The head of the 3 ← 0 band of ²⁴Mg³⁵Cl⁺

For the ¹Σ⁺ state of ²⁴Mg³⁵Cl⁺, let ρ = r/(2.117 Å) > 0 be the scaled bond length and z = 1 − 1/ρ. At rotational quantum number J, in cm⁻¹,

H_J = 0.2644(−d²/dρ² + J(J + 1)/ρ²) + V, V = 292300z² − 260000z³ − 327000z⁴ − 765000z⁵ + 11000000z⁶.

The constant B = 0.2644 belongs to the reduced mass 14.227 u. V was fitted to CCSD(T)/def2-TZVPP energies from 1.88 to 2.48 Å (rms error 2 cm⁻¹ about its unrounded minimum) and made to keep a single well outside that range; the rounded numbers define H_J.

Its eigenvalues are E(v, J), v = 0, 1, …. The R branch has lines R(J) = E(3, J + 1) − E(0, J). Find a J at which they stop rising and turn back, and prove it. All claims are about this model, not about experiment.

Bounds, including derived ones, are rounded outwards (lower ones down, upper ones up). Widths come from the rounded bounds, not all of which are printed.

An uncertified grid solution has rotational constants B₀ = 0.263684 and B₃ = 0.259332. With m = J + 1 the lines are then near 1640.68 + 0.523016m − 0.004352m², highest at J ≈ 59.1. The centrifugal term −4Dm³, with D = 0.2644²/292300 = 2.39×10⁻⁷, moves this to 57.9, and the grid's own lines peak at J = 58. A proof needs opposite signs for

R(58) − R(57) = E(3, 59) − E(3, 58) − E(0, 58) + E(0, 57),
R(59) − R(58) = E(3, 60) − E(3, 59) − E(0, 59) + E(0, 58).

Upper bounds alone decide neither. Sharp lower bounds up to v = 3 need a rough one on v = 4. Sturm's theorem gives V ≥ 236600z² on z < 1. This Kratzer potential has the exact levels 236600·(1 − g/n²), with g = 236600/0.2644 = 894856.278 and n = v + ½ + √(g + (J + ½)²). Hence E(4, 57) ≥ 3093.7 (n = 952.214371), E(4, 58) ≥ 3123.7 (n = 952.275569), E(4, 59) ≥ 3154.2 (n = 952.337818) and E(4, 60) ≥ 3185.2 (n = 952.401117).

At J = 59, the 4 functions ρ^(1040 + k) exp(−1030ρ), k = 0, 1, 2, 3, have Ritz values θ = 1207.8426, 1754.2478, 2296.1503, 2833.6868, rounded up. The residuals (H − θᵢ)φᵢ of the Ritz vectors have the Gram matrix

G ≈ [4.40536, −28.3535, 0.346150, −0.577157; −28.3535, 184.947, −33.8241, 28.2538; 0.346150, −33.8241, 478.700, −89.8701; −0.577157, 28.2538, −89.8701, 941.968].

The distances to 3154.2 are d = 1946.36, 1399.95, 858.050, 320.513. Lehmann's lower bounds are the eigenvalues of the matrix form of Temple's formula,

θᵢδᵢⱼ − Gᵢⱼ/√(dᵢdⱼ) ≈ [1207.8403, 0.0172, −0.0003, 0.0007; 0.0172, 1754.1157, 0.0309, −0.0422; −0.0003, 0.0309, 2295.5923, 0.1714; 0.0007, −0.0422, 0.1714, 2830.7478],

namely E(0, 59) ≥ 1207.8403, E(1, 59) ≥ 1754.1156, E(2, 59) ≥ 2295.5922 and E(3, 59) ≥ 2830.7478.

The table's first two rows take their upper bounds from ρ^1040 to ρ^1043, times exp(−1030ρ), and each later row adds one power at either end. Widths of enclosures are relative to 2B = 0.5288, the spacing of lines near the band's origin. Bounds that are not printed are kept to 7 decimals. Lehmann's times leave out optimizing the Kratzer potential and the exponents.

lower bounds | width of E(0, 59) | width of E(3, 59) | R(58) − R(57) | R(59) − R(58) | time
Kratzer | 5120% | 32200% | [−198, 198] | [−198, 198] | 200 ms
Lehmann, 4 functions | 0.43% | 556% | [−3.0, 3.0] | [−3.0, 3.0] | 20 ms
Lehmann, 6 functions | 0.00076% | 545% | [−2.9, 2.9] | [−2.9, 2.9] | 20 ms
Lehmann, 8 functions | 1.9×10⁻⁵% | 0.50% | [0.0004, 0.0058] | [−0.0088, −0.0033] | 20 ms
Lehmann, 10 functions | 1.9×10⁻⁵% | 0.020% | [0.00298, 0.00319] | [−0.00613, −0.00590] | 30 ms
Lehmann, 12 functions | 1.9×10⁻⁵% | 0.00011% | [0.0030866, 0.0030880] | [−0.0060094, −0.0060078] | 50 ms

Both signs are first decided with 8 functions. The last row gives

J | E(0, J) | E(3, J + 1) | R(J)
57 | [1146.5221296, 1146.5221297] | [2802.6965725, 2802.6965731] | [1656.1744428, 1656.1744435]
58 | [1176.9225838, 1176.9225839] | [2833.1001140, 2833.1001146] | [1656.1775301, 1656.1775308]
59 | [1207.8405740, 1207.8405741] | [2864.0120955, 2864.0120963] | [1656.1715214, 1656.1715223]

So the R branch of ²⁴Mg³⁵Cl⁺ turns back at J = 58, about 15.5 cm⁻¹ above the band's origin. The rigid estimate 59.1 is 1 line too late, and the corrected one, 57.9, names the right line.

Gaps and ratios use the printed bounds unless stated. Intermediate decimals and uncertified values are each rounded from full precision, but the formula for the lines and both estimates of J use the printed constants.